Barta bounds for the 3dσ level of OLi¹⁰⁺ at R = 2

An electron in ℝ³ has H = −½Δ − 8/r_A − 3/r_B in atomic units, with A and B fixed 2 apart. With ξ = (r_A+r_B)/2 and η = (r_B−r_A)/2, 3dσ is f(ξ)g(η), where f has no node and g has 2 nodes. We enclose its energy E without any integral.

Bounds are rounded outwards (lower ones down, upper ones up). Gaps come from the printed bounds.

For E = −(1/2)p², 2r_Ar_B(H−E) acts on fg as the sum of
X = −(ξ²−1)∂² − 2ξ∂ + p²(ξ²−1) − 22ξ and Y = −(1−η²)∂² + 2η∂ + p²(1−η²) − 10η.
X's lowest eigenvalue α and Y's third β grow with p and cancel at 3dσ, so α + β ≥ 0 at some p proves E ≥ −(1/2)p². Barta's inequality, applied between the nodes, keeps them within the ranges of Xf/f and Yg/g for trial functions with the right numbers of nodes. These ratios have poles unless Xf and Yg vanish at the nodes.

From below, take p = 4.14, t = (ξ−1)/(ξ+1) in [0,1), and f = (ξ+1)^(1.658) e^(−4.14ξ)h(t). Then Xf/f has the term (8.28×2.658 − 22)ξ ≥ 0.00824, and the rest is −15.3862 − 2.7490t − [t(1−t)²h″ + (1 − 15.244t − 2.316t²)h′]/h. Put h = exp(∫v dt) with v = 0.178. That makes the rest
−15.5642 − 0.0672t + 0.4756t² − 0.0317t³,
whose turning and end values are −15.5642 at t = 0, −15.5666 at 0.07 and −15.1875 at 1. Adding the ξ term's 0.00824, α ≥ −15.559.
Put g = (η−0.198)(η−0.887)exp(∫v dη) with v = ℓ + (η−0.198)(η−0.887)(−1.266 − 0.709η), where ℓ ≈ 1.3554 + 1.5254η has the least degree that makes Yg vanish at 0.198 and 0.887. Then Yg/g = 17.1396 − 10η − 17.1396η² − (1−η²)(4.0584 + 5.2940η + 4.4449η² − 4.3631η³ − 3.6874η⁴ + 0.7044η⁵ + 0.5027η⁶) + 2η(1.1331 + 2.7744η − 0.4967η² − 0.709η³) − (−2.6125 − 12.2572η − 11.6846η² + 3.5255η³ + 2.836η⁴), the last bracket coming from differentiating the factor (η−0.198)(η−0.887). That is
15.6937 − 0.7705η − 0.2926η² + 5.1381η³ + 3.8783η⁴ − 5.0674η⁵ − 4.1901η⁶ + 0.7044η⁷ + 0.5027η⁸,
whose turning and end values are 15.5875 at η = −1, 15.5979 at −0.94, 15.5785 at −0.78, 15.8069 at −0.24, 15.5705 at 0.23, 16.5826 at 0.80 and 15.5965 at 1. So β ≥ 15.570, α + β ≥ 0.011, and E ≥ −(1/2)(4.14)² ≥ −8.570. Here and below, coefficients are shown rounded, but each step and value uses the exact ones.

From above, take p = 4.1, and f = (ξ+1)^(1.682) e^(−4.1ξ)h(t). Then Xf/f has the term (8.2×2.682 − 22)ξ ≤ −0.0076, and the rest is −15.4744 − 2.8291t − [t(1−t)²h″ + (1 − 15.036t − 2.364t²)h′]/h. Put h = exp(∫v dt) with v = 0.163. That makes the rest
−15.6374 − 0.4048t + 0.4385t² − 0.0266t³,
whose turning and end values are −15.6374 at t = 0, −15.7336 at 0.48 and −15.6303 at 1. Adding the ξ term's −0.0076, α ≤ −15.637.
Put g = (η−0.124)(η−0.883)exp(∫v dη) with v = ℓ + (η−0.124)(η−0.883)(−1.076 − 0.644η), where ℓ ≈ 1.2397 + 1.6429η has the least degree that makes Yg vanish at 0.124 and 0.883. Then Yg/g = 16.81 − 10η − 16.81η² − (1−η²)(3.9147 + 5.1046η + 4.1629η² − 3.7158η³ − 3.2381η⁴ + 0.5506η⁵ + 0.4147η⁶) + 2η(1.1219 + 2.6560η − 0.4275η² − 0.644η³) − (−2.3705 − 11.2748η − 11.3148η² + 3.0070η³ + 2.576η⁴)
= 15.2658 − 1.5859η − 0.4315η² + 4.9584η³ + 3.5370η⁴ − 4.2664η⁵ − 3.6529η⁶ + 0.5506η⁷ + 0.4147η⁸,
whose turning and end values are 15.4765 at η = −1, 15.6334 at −0.42, 14.8942 at 0.34, 15.5393 at 0.81 and 14.7899 at 1. So β ≤ 15.634, α + β ≤ −0.003, and E ≤ −(1/2)(4.1)² ≤ −8.40.

At p = 4.14, α's floor −15.559 becomes −18.13 without the coefficient 0.178. At p = 4.14, β's floor 15.570 becomes 14.59 with the node 0.198 at 0.148, 14.61 with the node 0.198 at 0.248, 6.43 with the node 0.887 at 0.837, −6.89 with the node 0.887 at 0.937, 9.86 without the coefficient −1.266 and 13.26 without the coefficient −0.709. Without (ξ+1)^(1.658), Xf/f would fall like −13.72ξ and give no bound.

Tuning p, the nodes and the polynomials in the two exponents, of the listed degrees in t and η, gives these bounds on E. It starts from a fit to the finite-difference results below. The slack is how far the floors lie under α and β at the true p.
degrees | lower | upper | gap/(−E) | slack under α, β | time
0, 2 | −10.4 | −7.8 | 31% | 3, 0.3 | 0.2 s
0, 3 | −10.4 | −8.0 | 28% | 3, 0.3 | 0.3 s
1, 4 | −8.552 | −8.469 | 0.97% | 0.002, 0.05 | 0.1 s
1, 5 | −8.545 | −8.469 | 0.89% | 0.002, 0.04 | 0.2 s
2, 6 | −8.522 | −8.510 | 0.14% | 0.0002, 0.009 | 0.2 s
3, 8 | −8.5149 | −8.5131 | 0.021% | <10⁻⁶, 0.001 | 0.2 s
4, 10 | −8.51405 | −8.51371 | 0.0040% | <10⁻⁶, 0.0002 | 0.3 s

Finite differences, uncertified, give E ≈ −8.51387 and α = −β ≈ −15.59, with g vanishing at η ≈ 0.158 and 0.886.